The anatomy of a DQG certificate for trans-1,2-diaminoethylene (H₂NCHCHNH₂) with its C2–C1–N1–H2 dihedral at 90°, (8e, 8o)

The model geometry is Ci, with these bond lengths in Å: C1–N1, C2–N2 1.40; C1–C2 1.33; C1–H1, C2–H4 1.08; N1–H2, N2–H5 1.01; N1–H3, N2–H6 1.01. Angles: C2–C1–N1 125°, H1–C1–N1 114°, H2–N1–C1 112°, H3–N1–C1 113°. Dihedrals: C2–C1–N1–H2 −15°, H3–N1–C1–C2 −141°, H4–C2–C1–N1 4°, N2–C2–C1–N1 180°, H1–C1–N1–H2 about 169°. From there the two halves turn rigidly about C1–N1, until the dihedral C2–C1–N1–H2 is 90°. H is the Coulomb Hamiltonian of 8 electrons in the 8 natural orbitals of a singlet CASSCF/6-31G solution, with 12 inner orbitals kept full. This finite model is defined by its integrals in double precision, and its lower bounds say nothing about the continuum.

Orbitals (main atomic weights):
1: σ(C1–N1); N1 2p 31%, C1 2p 21%, N2 2p 15%
2: σ(C–N, N–H); N2 2p 32%, N1 2p 17%, C2 2p 14%
3: σ(C2–N2, N2–H6); N2 2p 57%, H6 1s 27%
4: π(C1–C2); C1 2p 51%, C2 2p 43%
5: π*(C1–C2); C2 2p 48%, C1 2p 45%
6: σ*(N2–H6); H6 1s 47%, N2 2p 19%
7: σ*(C–N); N2 2p 29%, C2 2p 17%, C2 2s 11%
8: σ*(C–N); C1 2p 25%, N1 2p 19%, C1 2s 14%

The determinant Φ with occupations |22220000⟩ lies at −188.0012 hartree. E is H's lowest singlet eigenvalue, in millihartree (mEh) from there, and −E will be called the correlation energy. Which spin and symmetry blocks of the D, Q and G conditions carry the lower bound, and which squares hold its slack?

Energy bounds are rounded outwards (lower ones down, upper ones up). The gaps and percentages that follow come from the printed numbers, except the channels' shares in Φ and Ψ, which are rounded to add up to 100%.

⟨H⟩ is linear in the one- and two-electron density matrices (the moments), so its minimum under conditions that every state obeys is a lower bound, here certified in interval arithmetic. The minimizing moments are called the optimum. With annihilators a, occupations n = a†a and their total N, ⟨B†B⟩ ≥ 0 for any linear combination B of monomials aa (D), a†a† (Q) or a†a (G). The moments are spin-invariant, and obey the sum rules ⟨X(N − 8)⟩ = ⟨XS_z⟩ = 0 for X = 1 or a†a. So the 8 electrons form 10 singlet and 18 triplet pairs, as do the 8 holes. The singlet operators are P(p,q) = (a_p↑a_q↓ + a_q↑a_p↓)/√2, P(p,p) = a_p↑a_p↓ and C(p,q) = (a†_p↑a_q↑ + a†_p↓a_q↓)/√2, and the triplets are represented by R(p,q) = a_p↑a_q↑ and M(p,q) = a†_p↑a_q↓. Each condition thus splits into a singlet and a triplet channel, which are matrices with a row for each operator.

Full CI (1,764 singlet functions) gives a state Ψ with the leading weights |22220000⟩ 0.931, |22202000⟩ 0.040, |11220011⟩ 0.0029, |22020200⟩ 0.0028, |21120200⟩ 0.0016, |21120110⟩ 0.0015 and occupations 1.984, 1.982, 1.979, 1.914, 0.086, 0.020, 0.019, 0.016. Ψ proves E ≤ −90.04 and is numerically exact, so a lower bound's gap to that is its own slack. DQG gives E ≥ −97.52 in 1.4 s, a gap of 7.48 mEh, or 8.3% of the correlation energy.

The multipliers found write H − L = Σ w B†B, with L the bound and w ≥ 0 in mEh, up to the sum rules and the spin average. So in Φ the squares add up to −L = 97.52 mEh. These are the largest, with the leading terms of each normalized B (all such details are uncertified).
block | terms of B that annihilate Φ | its other terms | w | ⟨B†B⟩ in Φ | product
G singlet | 0.40 C(3,7) − 0.39 C(3,6) − 0.38 C(2,6) + … | −0.13 C(1,1) + 0.09 C(4,4) + 0.07 C(3,3) + 0.06 C(7,3) − 0.05 C(6,2) + … | 1178 | 0.016 | 18.8
G singlet | 0.71 C(1,8) + 0.34 C(4,5) − 0.33 C(2,7) + … | −0.12 C(4,4) + 0.11 C(5,4) + 0.07 C(2,2) + 0.07 C(8,1) + 0.03 C(3,3) + … | 852 | 0.018 | 15.3
G triplet | 0.63 M(1,8) + 0.47 M(2,8) − 0.44 M(1,7) + … | −0.05 M(8,1) − 0.04 M(8,2) + 0.04 M(7,1) − 0.04 M(5,4) + 0.03 M(7,2) + … | 1012 | 0.0097 | 9.82
G singlet | 0.34 C(7,8) − 0.34 C(1,2) − 0.32 C(2,1) + … | 0.28 C(3,3) − 0.22 C(1,1) − 0.11 C(4,4) + 0.05 C(2,2) + … | 1979 | 0.0043 | 8.51
That is 54% of the sum.

In Ψ they add up to the gap, and the bound would be exact if every B annihilated Ψ. These are the largest there.
block | terms of B that annihilate Φ | its other terms | w | ⟨B†B⟩ in Ψ | product
G singlet | 0.56 C(1,4) − 0.56 C(5,8) − 0.27 C(4,1) + … | 0.10 C(2,2) − 0.10 C(4,4) − 0.07 C(3,3) + 0.07 C(1,1) + 0.02 C(5,4) | 167 | 0.0049 | 0.818
G singlet | 0.38 C(5,7) + 0.34 C(2,4) − 0.29 C(7,6) + … | 0.23 C(4,4) − 0.15 C(2,2) − 0.14 C(1,1) + 0.06 C(3,3) + … | 121 | 0.0037 | 0.448
G singlet | 0.34 C(7,8) − 0.34 C(1,2) − 0.32 C(2,1) + … | 0.28 C(3,3) − 0.22 C(1,1) − 0.11 C(4,4) + 0.05 C(2,2) + … | 1979 | 0.00021 | 0.416
G singlet | 0.61 C(4,5) + 0.29 C(5,5) + 0.22 C(2,7) + … | 0.29 C(4,4) − 0.13 C(2,2) − 0.13 C(3,3) + 0.12 C(5,4) + … | 275 | 0.0015 | 0.413
That is 28% of the sum.

Each channel's share of those two sums, over all its squares before rounding, and the bound without it:
channel | rows | in Φ | in Ψ | E ≥ without it | factor on the gap
D singlet | 36 | 7% | 4% | −100.54 | ×1.40
D triplet | 28 | < 1% | 4% | −97.57 | ×1.01
Q singlet | 36 | 7% | 6% | −99.88 | ×1.32
Q triplet | 28 | < 1% | 6% | −97.62 | ×1.01
G singlet | 64 | 59% | 61% | −346 | ×34.2
G triplet | 64 | 27% | 19% | −108.79 | ×2.51

Without the G singlet, the optimum violates G, for example on orbitals 1 [σ(C1–N1)], 2 [σ(C–N, N–H)] and 7, 8 [σ*(C–N)]. Take B₁ = a†₂↑a₁↑ and B₂ = a†₇↓a₈↓.
rounded mean of | Ψ | optimum
B₁†B₁ = n₁↑(1−n₂↑) = n₁↑ − n₁↑n₂↑ | 0.009 | 0.092
B₂†B₂ = (1−n₇↓)n₈↓ = n₈↓ − n₇↓n₈↓ | 0.008 | 0.067
B₁†B₂ = a†₁↑a₂↑a†₇↓a₈↓ = a†₁↑a†₇↓a₈↓a₂↑ | 0.003 | 0.140
In the last column the cross term's size exceeds the Cauchy–Schwarz limit √(0.092×0.067) = 0.079. For B = B₁ − B₂, ⟨B†B⟩ = 0.092 + 0.067 − 2×0.140 = −0.121, against 0.011 in Ψ.

Without the G triplet, the optimum violates G, for example on orbitals 4 [π(C1–C2)] and 5 [π*(C1–C2)]. Take B₁ = a†₅↑a₄↓ and B₂ = a†₄↑a₅↓.
rounded mean of | Ψ | optimum
B₁†B₁ = n₄↓(1−n₅↑) = n₄↓ − n₄↓n₅↑ | 0.9559 | 0.9546
B₂†B₂ = (1−n₄↑)n₅↓ = n₅↓ − n₄↑n₅↓ | 0.0418 | 0.0386
B₁†B₂ = a†₄↓a₅↑a†₄↑a₅↓ = −a†₄↑a†₄↓a₅↓a₅↑ | 0.1983 | 0.2012
In the last column the cross term's size exceeds the Cauchy–Schwarz limit √(0.9546×0.0386) = 0.1920. For B = B₁ − 4B₂, ⟨B†B⟩ = 0.9546 + 16×0.0386 − 8×0.2012 = −0.0374, against 0.0383 in Ψ.

Without the D singlet, the optimum violates D, for example on orbitals 4 [π(C1–C2)], 5 [π*(C1–C2)] and 7 [σ*(C–N)]. Take B₁ = a₄↓a₄↑, B₂ = a₅↓a₅↑ and B₃ = a₇↓a₇↑.
rounded mean of | Ψ | optimum
B₁†B₁ = n₄↑n₄↓ | 0.956 | 0.953
B₂†B₂ = n₅↑n₅↓ | 0.041 | 0.045
B₃†B₃ = n₇↑n₇↓ | 0.004 | 0.005
B₁†B₂ = a†₄↑a†₄↓a₅↓a₅↑ | −0.198 | −0.203
B₁†B₃ = a†₄↑a†₄↓a₇↓a₇↑ | −0.005 | −0.028
B₂†B₃ = a†₅↑a†₅↓a₇↓a₇↑ | 0.002 | −0.012
For B = B₁ + 3B₂ + 3B₃, the last column gives ⟨B†B⟩ = 0.953 + 9×0.045 + 9×0.005 − 6×0.203 − 6×0.028 − 18×0.012 = −0.199, against 0.179 in Ψ.

Without the Q singlet, the optimum violates Q, for example on orbitals 1 [σ(C1–N1)], 4 [π(C1–C2)] and 5 [π*(C1–C2)]. Take B₁ = a†₅↑a†₅↓, B₂ = a†₄↑a†₄↓ and B₃ = a†₁↑a†₁↓.
rounded mean of | Ψ | optimum
B₁†B₁ = (1−n₅↑)(1−n₅↓) = 1 − n₅↑ − n₅↓ + n₅↑n₅↓ | 0.955 | 0.953
B₂†B₂ = (1−n₄↑)(1−n₄↓) = 1 − n₄↑ − n₄↓ + n₄↑n₄↓ | 0.041 | 0.044
B₃†B₃ = (1−n₁↑)(1−n₁↓) = 1 − n₁↑ − n₁↓ + n₁↑n₁↓ | 0.004 | 0.005
B₁†B₂ = a₅↓a₅↑a†₄↑a†₄↓ = a†₄↑a†₄↓a₅↓a₅↑ | −0.198 | −0.201
B₁†B₃ = a₅↓a₅↑a†₁↑a†₁↓ = a†₁↑a†₁↓a₅↓a₅↑ | −0.008 | −0.039
B₂†B₃ = a₄↓a₄↑a†₁↑a†₁↓ = a†₁↑a†₁↓a₄↓a₄↑ | 0.002 | −0.004
For B = B₁ + 3B₂ + 3B₃, the last column gives ⟨B†B⟩ = 0.953 + 9×0.044 + 9×0.005 − 6×0.201 − 6×0.039 − 18×0.004 = −0.118, against 0.160 in Ψ.